Ground-state phase diagram of the hard-core lattice gas on the Cairo pentagonal lattice

The infinite Cairo pentagonal lattice has sites (0,0), (4,4) of type A and (1,−3), (−3,−1), (3,1), (−1,3) of type B, repeated with periods (8,0) and (0,8), with metric R² = x² + y². Each site has an occupation n = 0 or 1, and H = Σ V nᵢnⱼ − Σ μ nᵢ, counting each pair once, with couplings labelled by symmetry class. No two particles may form a pair of class 1, 2 or 3.

class | R² | example | pairs per site
1 | 8 | (5,−1) to (3,1), B–B | 1/3
2 | 10 | (0,0) to (3,1), A–B | 4/3
3 | 20 | (3,1) to (−1,3), B–B | 4/3
5 | 32 | (0,0) to (4,4), A–A | 2/3

Bound the ground-state energy per site, E₀, for all real V₅, μ_A and μ_B.

With spatial averages θ = ⟨n⟩ and P = ⟨nᵢnⱼ⟩, the energy per site is E = −(1/3)μ_A θ_A − (2/3)μ_B θ_B + (2/3)V₅P₅. An inequality that holds in every state of a small cluster can be averaged over all the cluster's symmetry images. That makes it a linear constraint on these moments in any configuration, periodic or not. Below, a, b, c, … are the values on a cluster's sites, in order, and brackets give the classes of their pairs.

On the pair a (0,0), b (4,4) [types AA; in class 5], L₁ = ⟨b(1−a)⟩ = θ_A − P₅ ≥ 0.
On the triangle a (0,0), b (3,1), c (4,4) [types ABA; ab, bc excluded; ac in class 5], the integer N = a+b+c has ⟨N⟩ = 2θ_A + θ_B and ⟨N²⟩ = 2θ_A + θ_B + 2P₅, so (N−1)(N−2) ≥ 0 gives L₂ = 1 − 2θ_A − θ_B + P₅ ≥ 0.
On a (0,0), b (3,1), c (−1,3), d (4,4), e (1,5) [types ABBAB; ab, ac, bc, bd, be, ce, de excluded; ad in 5], L₃ = ⟨(1−b)(1−c)(1−d)(1−e) + d(1−a)(1−c)⟩ = 1 − 3θ_B − P₅ ≥ 0.
On (5,−1), (0,0), (4,4) [types BAA; ab, ac in a further class 4, with R² = 26; bc in 5], (b+c−a)(b+c−a−1) ≥ 0 gives θ_B + P₅ − 2P₄ ≥ 0. On a (0,0), b (3,1), c (−1,3), d (4,4), e (1,5) [types ABBAB; ab, ac, bc, bd, be, ce, de excluded; ae, cd in 4; ad in 5], N = a+b+c+d+e has ⟨N⟩ = 2θ_A + 3θ_B and ⟨N²⟩ = 2θ_A + 3θ_B + 2P₅ + 4P₄, so (N−1)(N−2) ≥ 0 gives 1 − 2θ_A − 3θ_B + P₅ + 2P₄ ≥ 0. Adding these two cancels P₄ and leaves L₄ = 1 − 2θ_A − 2θ_B + 2P₅ ≥ 0.
On a (−3,−1), b (5,−1), c (0,0), d (3,1), e (−1,3), f (7,3), g (4,4), k (1,5) [types BBABBBAB], add these lines, whose means follow the arrows:
  −g → −θ_A
  a − (d + e + f + k) → −3θ_B
  cg → P₅
  eg − bc → 0, in class 4
  fk − ad → 0, in a further class 6, with R² = 40
  bk − ak → 0, in a further class 7, with R² = 52
  ef − ab → 0, in a further class 9, with R² = 64
Over 31 allowed states the least sum is −1, so L₅ = 1 − θ_A − 3θ_B + P₅ ≥ 0.

These, with the obvious θ_B ≥ 0 and P₅ ≥ 0, enclose a polytope with 6 vertices. As E is linear, its least value at a vertex bounds E₀ from below.

vertex | k with Lₖ = 0 | θ_A | θ_B | P₅ | E
I | 1, 2, 3 | 1 | 0 | 1 | (2V₅ − μ_A)/3
II | 2, 4 | 1/2 | 0 | 0 | −μ_A/6
III | 1 | 0 | 0 | 0 | 0
IV | 2, 3, 4, 5 | 1/2 | 1/4 | 1/4 | (V₅ − μ_A − μ_B)/6
V | 4, 5 | 1/4 | 1/4 | 0 | (−μ_A − 2μ_B)/12
VI | 1, 3, 5 | 0 | 1/3 | 0 | −2μ_B/9

Periodic structures realize these:
I: particles on type A and vacancies on type B.
II: particles only where x ≡ 4 mod 8 (6-site cell).
III: the empty lattice.
IV: particles only where x − y ≡ 0, 6, 10 mod 16 (12-site cell).
V: particles only at (0,0), (7,3), (1,5), with periods (8,8), (8,−8) (12-site cell).
VI: particles only where y ≡ 1 mod 6 (18-site cell).

As all 6 are realized, the bound is always exact. A realized vertex is a ground state wherever no adjacent vertex (in brackets) is lower:
I: μ_A ≥ 4V₅ (II), μ_A ≥ 2V₅ (III), μ_A ≥ 3V₅ + μ_B (IV), 3μ_A ≥ 6V₅ + 2μ_B (VI).
II: 4V₅ ≥ μ_A (I), μ_A ≥ 0 (III), V₅ ≥ μ_B (IV), μ_A ≥ 2μ_B (V).
III: 2V₅ ≥ μ_A (I), μ_A ≤ 0 (II), μ_B ≤ 0 (VI).
IV: 3V₅ + μ_B ≥ μ_A (I), μ_B ≥ V₅ (II), μ_A ≥ 2V₅ (V), 3μ_A ≥ 3V₅ + μ_B (VI).
V: 2μ_B ≥ μ_A (II), 2V₅ ≥ μ_A (IV), 3μ_A ≥ 2μ_B (VI).
VI: 6V₅ + 2μ_B ≥ 3μ_A (I), μ_B ≥ 0 (III), 3V₅ + μ_B ≥ 3μ_A (IV), 2μ_B ≥ 3μ_A (V).

The last table starts from the box in which each moment has its own range, and admits the Lₖ by cluster size. It counts the region's vertices and those that a structure realizes. The searches whose results were kept took 0.1 s, with candidate clusters and inequalities already listed.

inequalities | vertices | realized | relative volume
none | 8 | 2 | 23.0
up to 2 sites | 6 | 2 | 11.5
up to 3 sites | 4 | 3 | 1.92
up to 5 sites | 6 | 5 | 1.01
up to 8 sites | 6 | 6 | 1.00